A waveguide of width 3 with one bulge

x | 0 | 6 | 9 | 10 | 13 | 19 | 23 | 24
ceiling | 3 | 6 | 4 | 3 | 3 | 3 | 3 | 1
floor | 0 | 1 | 2 | 1 | 1 | 2 | 0 | −2

Two hard walls run straight between these heights, and level beyond them. Bound the eigenvalues λₙ of −∇² below the continuum.

Bounds are rounded outwards (lower ones down, upper ones up), and all levels with the potential V are rounded down. Gaps and percentages come from the printed numbers.

The continuum's edge is π²/9 = 1.096623. A cross-section of width w costs at least V = π²/w², so the lowest level of −f″ + Vf is a lower bound. Trial states f(x) times the local transverse ground state instead see W = V + (π²(a² + ab + b²)/3 + (a − b)²/4)/w², where a and b are the floor's and ceiling's slopes. So every level of −f″ + Wf is an upper bound (Born–Huang).

x | w | a, b | Ww²
0 to 6 | 3 to 5 | 1/6, 1/2 | 121π²/108 + 1/36 = 11.09
6 to 9 | 5 to 2 | 1/3, −2/3 | 10π²/9 + 1/4 = 11.22
9 to 10 | 2 | −1, −1 | 2π² = 19.74
10 to 13 | 2 | 0, 0 | π² = 9.870
13 to 19 | 2 to 1 | 1/6, 0 | 109π²/108 + 1/144 = 9.968
19 to 23 | 1 to 3 | −1/2, 0 | 13π²/12 + 1/16 = 10.75
23 to 24 | 3 | −2, −2 | 5π² = 49.35

At the energy edge − κ², the solution that decays on the left starts with f′/f = κ. By Sturm, a level lies lower exactly if f has a node or ends with f′/f < −κ. In unit steps, integrate with each step's least V at κ = 0.71, and with its largest W at κ = 0.54. The integration carries unrounded values.

to x | w there | least V | f′/f | largest W | f′/f
1 | 10/3 | 0.888 | 0.595 | 1.232 | 0.620
2 | 11/3 | 0.734 | 0.465 | 0.998 | 0.506
3 | 4 | 0.617 | 0.335 | 0.825 | 0.350
4 | 13/3 | 0.526 | 0.198 | 0.693 | 0.171
5 | 14/3 | 0.453 | 0.043 | 0.590 | −0.051
6 | 5 | 0.395 | −0.161 | 0.509 | −0.403
7 | 4 | 0.395 | −0.451 | 0.701 | −0.877
8 | 3 | 0.617 | −0.772 | 1.246 | −2.113
9 | 2 | 1.097 | −1.007 | 2.804 | node
10 | 2 | 2.467 | 0.553 | 4.935 | –
11 | 2 | 2.467 | 1.296 | 2.467 | –
12 | 2 | 2.467 | 1.364 | 2.467 | –
13 | 2 | 2.467 | 1.369 | 2.467 | –
14 | 11/6 | 2.467 | 1.369 | 2.966 | –
15 | 5/3 | 2.936 | 1.523 | 3.588 | –
16 | 3/2 | 3.553 | 1.714 | 4.430 | –
17 | 4/3 | 4.386 | 1.943 | 5.607 | –
18 | 7/6 | 5.552 | 2.223 | 7.323 | –
19 | 1 | 7.251 | 2.578 | 9.968 | –
20 | 3/2 | 4.386 | 1.959 | 10.755 | –
21 | 2 | 2.467 | 1.401 | 4.780 | –
22 | 5/2 | 1.579 | 1.041 | 2.689 | –
23 | 3 | 1.097 | 0.778 | 1.721 | –
24 | 3 | 1.097 | 0.726 | 5.483 | –

The first ends above −0.71 with no node, so no level is below 0.5925. The second has a node, so λ₁ ≤ 0.8051. These and finer steps give these levels, where with V only the first is a bound:

step | levels with V | with W
1 | 0.5945, 0.9477 | 0.8012
1/4 | 0.6346, 1.0047 | 0.7368
1/32 | 0.6481, 1.0224 | 0.7208, 1.09235

Cutting off a lead 1.5 widths down with a Robin wall of coefficient κ leaves a tail that costs at least its threshold minus κ². So λₙ is at least the smaller of that and the cut region's n-th level, which finite elements bound by Lehmann–Goerisch. The same functions, with tails that decay at the rate κ, give upper bounds. Binding is the edge minus the upper bound.

n | κ | lower | upper | binding/edge | gap/binding
1 | 0.6276 | 0.702659 | 0.702660 | 35.9% | 0.00025%
2 | 0.1628 | 1.07010 | 1.07011 | 2.42% | 0.038%

Neumann cuts at x = 0 and 24 leave level 3 at or above 1.484, so exactly two levels lie below the edge. Of the binding energies of the first two, in steps of 1/32, V gives 114% and 280%, and W gives 95% and 16%.